Completing the square for a well with exponential walls

(a) A particle on the line has H = −d²/dx² + V with V = 2e^(−2x) + (1/4)e^(−x) + 2e^x (ħ²/2m = 1). E₀ is its lowest energy. Bound E₀ from below by factorizing H, and from above by a trial state.
(b) As in (a), with V = 4e^(−2x) + (1/4)e^(−x) + 2e^x.
(c) As in (a), with V = 9e^(−2x) + (1/4)e^(−x) + 2e^x.

Bounds are rounded outwards (lower ones down, upper ones up). Gaps, and the percentages by which bounds miss, come from the rounded numbers as printed.

(a) Put y = e^(−x) > 0, so that y′ = −y and V = 2y² + y/4 + 2/y.

For real W(x), integrating ‖ψ′ + Wψ‖² by parts gives H = A†A + U, with A = d/dx + W and U = V + W′ − W². As A†A ≥ 0, E₀ ≥ inf U, and a number lies under U if the difference can be written with no negative term.

With W = ay, U = (2 − a²)y² + (1/4 − a)y + 2/y, and inf U is largest near a = −0.646. For W = −y,
  W′ = y and W² = y²
  U = y² + 5y/4 + 2/y
  y(U − 33/8) = y³ + 5y²/4 − 33y/8 + 2 = y(y − 3/4)² + (11/4)(y − 75/88)² + 7/2816 ≥ 0
so E₀ ≥ 33/8 > 4.12.

With W = by + a, U = (2 − b²)y² + (−2ab − b + 1/4)y − a² + 2/y, and inf U is largest near a = 0.957 and b = −1.41. For W = 1 − 4y/3,
  W′ = 4y/3 and W² = 16y²/9 − 8y/3 + 1
  U = 2y²/9 + 17y/4 − 1 + 2/y
  y(U − 397/81) = 2y³/9 + 17y²/4 − 478y/81 + 2 = (y − 2/3)²(2y/9 + 9/2) + 5y²/108 ≥ 0
so E₀ ≥ 397/81 > 4.90.

Upper bound. The mean energy of any trial state is at least E₀. Take ψ = φ = y^(5/2) e^(−3y), so that ψ′/φ = 3y − 5/2. Averaging over the normalized φ², ⟨yⁿ⁺¹⟩/⟨yⁿ⟩ = (n + 5)/6, so ⟨1/y⟩ = 3/2, ⟨y⟩ = 5/6 and ⟨y²⟩ = 5/6. Then
  kinetic = ⟨9y² − 15y + 25/4⟩ = 15/2 − 25/2 + 25/4 = 5/4
  potential = ⟨2y² + y/4 + 2/y⟩ = 5/3 + 5/24 + 3 = 39/8
and E₀ ≤ 5/4 + 39/8 = 49/8 < 6.13.

So 4.90 ≤ E₀ ≤ 6.13, a gap of 60% of the zero-point energy (2.05). Numerically (uncertified) E₀ ≈ 6.027. On the same scale the lower bounds 4.12 and 4.90 miss it by 93% and 55%, and the upper by 5.0%. In the numerical state, and for the last W, ⟨A†A⟩ makes up 27% of E₀ − 397/81 and ⟨U − 397/81⟩ the other 73%.

(b) Put y = e^(−x) > 0, so that y′ = −y and V = 4y² + y/4 + 2/y.

With W = ay, U = (4 − a²)y² + (1/4 − a)y + 2/y, and inf U is largest near a = −0.807. For W = −y,
  W′ = y and W² = y²
  U = 3y² + 5y/4 + 2/y
  y(U − 325/64) = 3y³ + 5y²/4 − 325y/64 + 2 = (y − 5/8)²(3y + 5) + 3/64 ≥ 0
so E₀ ≥ 325/64 > 5.078.

With W = by + a, U = (4 − b²)y² + (−2ab − b + 1/4)y − a² + 2/y, and inf U is largest near a = 1.10 and b = −2.00. For W = 1 − 2y,
  W′ = 2y and W² = 4y² − 4y + 1
  U = 25y/4 − 1 + 2/y
  y(U − 6) = 25y²/4 − 7y + 2 = (49/8)(y − 4/7)² + y²/8 ≥ 0
so E₀ ≥ 6.

Upper bound. Take ψ = φ = y^(5/2) e^(−4y), so that ψ′/φ = 4y − 5/2. Averaging over the normalized φ², ⟨yⁿ⁺¹⟩/⟨yⁿ⟩ = (n + 5)/8, so ⟨1/y⟩ = 2, ⟨y⟩ = 5/8 and ⟨y²⟩ = 15/32. Then
  kinetic = ⟨16y² − 20y + 25/4⟩ = 15/2 − 25/2 + 25/4 = 5/4
  potential = ⟨4y² + y/4 + 2/y⟩ = 15/8 + 5/32 + 4 = 193/32
and E₀ ≤ 5/4 + 193/32 = 233/32 < 7.282.

So 6.000 ≤ E₀ ≤ 7.282, a gap of 56% of the zero-point energy (2.29). Numerically (uncertified) E₀ ≈ 7.2080. On the same scale the lower bounds 5.078 and 6.000 miss it by 93% and 53%, and the upper by 3.2%. In the numerical state, and for the last W, ⟨A†A⟩ makes up 29% of E₀ − 6 and ⟨U − 6⟩ the other 71%.

(c) Put y = e^(−x) > 0, so that y′ = −y and V = 9y² + y/4 + 2/y.

With W = ay, U = (9 − a²)y² + (1/4 − a)y + 2/y, and inf U is largest near a = −1.05. For W = −y,
  W′ = y and W² = y²
  U = 8y² + 5y/4 + 2/y
  y(U − 33/5) = 8y³ + 5y²/4 − 33y/5 + 2 = (y − 1/2)²(8y + 4/5) + (169/20)(y − 6/13)² ≥ 0
so E₀ ≥ 33/5 = 6.6.

With W = by + a, U = (9 − b²)y² + (−2ab − b + 1/4)y − a² + 2/y, and inf U is largest near a = 1.28 and b = −3.00. For W = 1 − 3y,
  W′ = 3y and W² = 9y² − 6y + 1
  U = 37y/4 − 1 + 2/y
  y(U − 38/5) = 37y²/4 − 43y/5 + 2 = (37/4)(y − 86/185)² + 1/925 ≥ 0
so E₀ ≥ 38/5 = 7.6.

Upper bound. Take ψ = φ = y³ e^(−6y), so that ψ′/φ = 6y − 3. Averaging over the normalized φ², ⟨yⁿ⁺¹⟩/⟨yⁿ⟩ = (n + 6)/12, so ⟨1/y⟩ = 12/5, ⟨y⟩ = 1/2 and ⟨y²⟩ = 7/24. Then
  kinetic = ⟨36y² − 36y + 9⟩ = 21/2 − 18 + 9 = 3/2
  potential = ⟨9y² + y/4 + 2/y⟩ = 21/8 + 1/8 + 24/5 = 151/20
and E₀ ≤ 3/2 + 151/20 = 181/20 = 9.05.

So 7.60 ≤ E₀ ≤ 9.05, a gap of 56% of the zero-point energy (2.61). Numerically (uncertified) E₀ ≈ 8.965. On the same scale the lower bounds 6.60 and 7.60 miss it by 91% and 52%, and the upper by 3.3%. In the numerical state, and for the last W, ⟨A†A⟩ makes up 37% of E₀ − 38/5 and ⟨U − 38/5⟩ the other 63%.